Temple's bound by hand for the lowest Pᵉ level of charges −3, −1, +7 with masses 4, 1, 20

Particles 1, 2 and 3 have charges −3, −1, +7 and masses 4, 1, 20, and move in continuous space. With ħ = 1,
H = p₁²/8 + p₂²/2 + p₃²/40 − 21/r₁ − 7/r₂ + 3/r₁₂,
where r₁ and r₂ are measured from particle 3 and p₃ = −p₁ − p₂.
The Pᵉ sector has L = 1 and even parity. It has no s orbitals, so its continuum starts at E∞ = −183.75, the 2p energy of the pair (1, 3), whose reduced mass is 10/3. Enclose its lowest level E₁ with a single exponential, relative to the binding energy B = E∞ − E₁.

Bounds are rounded outwards (lower ones down, upper ones up). Gaps and the final percentages come from the printed numbers.

Removing the recoil. Particle 3's kinetic energy and a share of particle 1's attraction form a hydrogenic problem, with no s wave in this sector, so p₃²/40 − 3.5/r₁ ≥ −20 × 3.5²/8. That leaves an atom with a fixed centre:
H ≥ H′ = p₁²/8 + p₂²/2 − 17.5/r₁ − 7/r₂ + 3/r₁₂ − 30.625

The next level. Removing the positive term 3/r₁₂ lowers the first levels to −189.875 (2p2p), −186.47222… (2p3p), −185.28125 (2p4p) and −184.73 (2p5p). On 2p2p, 2p3p and 2p4p, r₁₂ has the matrix D ≈ [0.71854, −0.25174, −0.10517; −0.25174, 1.7876, −0.53674; −0.10517, −0.53674, 3.2868], and by Cauchy–Schwarz 1/r₁₂ is at least the operator that is D⁻¹ on them and 0 elsewhere (Bazley's projection). Adding 3D⁻¹ to their energies gives [−185.41493, 0.70554, 0.25793; 0.70554, −184.59585, 0.32899; 0.25793, 0.32899, −184.30653], with eigenvalues −185.8237, −184.6643 and −183.8294. 2p5p and the higher states stay put, so, rounding down, E₂ ≥ −184.73. With no level in between, (H − E₁)(H + 184.73) ≥ 0, which is Temple's E₁ ≥ ⟨H⟩ − σ²/(−184.73 − ⟨H⟩) for a state with ⟨H⟩ < −184.73 and variance σ².

An uncorrelated function. Take φ = A exp(−35r₁ − r₂), with wⱼ = xⱼ + iyⱼ, A = w₁z₂ − z₁w₂ and θᵢ the angle at particle i:
Hφ/φ = −184.275 − 4.9/r₂ + 3/r₁₂ − 1.75 cos θ₃.
Here ⟨1/r₂⟩ = 0.5, ⟨1/r₁₂⟩ ≈ 0.4996 and ⟨cos θ₃⟩ = 0, so ⟨H⟩ ≈ −184.2750 − 2.4500 + 1.4988 = −185.2262, which rounds up to −185.226. Also ⟨1/r₁₂²⟩ ≈ 0.3325, ⟨1/r₂²⟩ = 1/3, ⟨1/(r₂r₁₂)⟩ ≈ 0.3326, ⟨cos² θ₃⟩ = 0.2 and ⟨cos θ₃/r₁₂⟩ ≈ 0.004731. The covariances of 1/r₂, 1/r₁₂ and cos θ₃ are
[0.08333, 0.08280, 0; 0.08280, 0.08290, 0.004731; 0, 0.004731, 0.2000].
Weighted by the coefficients in Hφ/φ, the diagonal gives 2.001 + 0.746 + 0.613 and the cross terms −2.484, so σ² ≈ 0.876. Subtracting 0.876/0.496 gives −187.00 ≤ E₁ ≤ −185.226.

A correlated function. Take φ = A exp(−35r₁ − 1.2r₂ − 0.2r₁₂):
Hφ/φ = −184.531 − 4.48/r₂ + 3.5/r₁₂ − 1.75 cos θ₁ − 0.24 cos θ₂ − 2.1 cos θ₃.
Here ⟨1/r₂⟩ ≈ 0.699841, ⟨1/r₁₂⟩ ≈ 0.699048, ⟨cos θ₁⟩ ≈ 0.0342313, ⟨cos θ₂⟩ ≈ 0.998414 and ⟨cos θ₃⟩ ≈ 0.00570522, so ⟨H⟩ ≈ −184.5310 − 3.1353 + 2.4467 − 0.0599 − 0.2396 − 0.0120 = −185.5311, which rounds up to −185.531. The covariances of 1/r₂, 1/r₁₂, cos θ₁, cos θ₂ and cos θ₃ are
[0.163119, 0.161313, 0.00921791, −0.00105359, −6.02050e-6; 0.161313, 0.162052, −3.59005e-5, −0.00104710, 0.00921791; 0.00921791, −3.59005e-5, 0.199864, −5.98342e-5, −0.199383; −0.00105359, −0.00104710, −5.98342e-5, 2.02283e-5, −6.02050e-5; −6.02050e-6, 0.00921791, −0.199383, −6.02050e-5, 0.200029].
Weighted by the coefficients in Hφ/φ, the diagonal gives 3.2739 + 1.9851 + 0.6121 + 0.000001 + 0.8821 and the cross terms −6.5155, so σ² ≈ 0.2377. Subtracting 0.2377/0.801 gives −185.828 ≤ E₁ ≤ −185.531.

For scale, a separate calculation with 111 Hylleraas terms gives −185.6760857 ≤ E₁ ≤ −185.6760802, whose upper end gives B ≈ 1.93. These are several choices of exp(−αr₁ − βr₂ + γr₁₂), some tuned on a coarse grid:
choice | α, β, γ | E₁ ≤ | σ² | E₁ ≥ | gap/B
hydrogenic | 35, 10/3, 0 | −184.626 | 13.0 | none, as ⟨H⟩ > −184.73 | –
tuned for ⟨H⟩ at γ = 0 | 35, 2, 0 | −185.659 | 2.15 | −187.98 | 1.2
tuned for Temple at γ = 0 | 35, 1, 0 | −185.226 | 0.876 | −187.00 | 0.92
tuned for ⟨H⟩ | 35, 1.8, −0.15 | −185.672 | 0.561 | −186.268 | 0.31
tuned for Temple | 35, 1.2, −0.2 | −185.531 | 0.2377 | −185.828 | 0.15
exact cusps | 35, 10/3, 1.2 | −185.3023 | 52.8 | −277.6 | 48

One more term, ψ = (1 + t f) A exp(−35r₁ − 1.2r₂ − 0.2r₁₂), with t chosen for the lower bound:
f | t | E₁ ≤ | σ² | E₁ ≥ | gap/B
r₁₂ | −0.021 | −185.542 | 0.2235 | −185.818 | 0.14
r₁₂² | −0.0057 | −185.542 | 0.22335 | −185.818 | 0.14
r₁r₂ cos θ₃ | 0.011 | −185.531 | 0.227 | −185.815 | 0.15
r₂² | 0.044 | −185.4438 | 0.260 | −185.809 | 0.19
(r₁₂ − r₂) | −0.016 | −185.531 | 0.232 | −185.821 | 0.15
The table leaves out f = (r₁ − r₂)², r₁r₂, r₁ and r₂, each of which removes under 3% of the lower bound's error. For f = r₂², in Lehmann's form, E₁ ≥ −184.73 + ‖(H + 184.73)ψ‖²/⟨ψ|H + 184.73|ψ⟩ ≈ −184.73 − (0.8795 + 3.794t + 12.04t²)/(0.8011 + 4.188t + 3.472t²), which at t = 0.044 is at least −185.809.

Measured from −185.6760802, that function's upper bound is 12% of B higher and its lower bound 6.9% lower, against 220% without repulsion. Bazley's small matrix itself gives E₁ ≥ −185.824, which is 7.7% lower.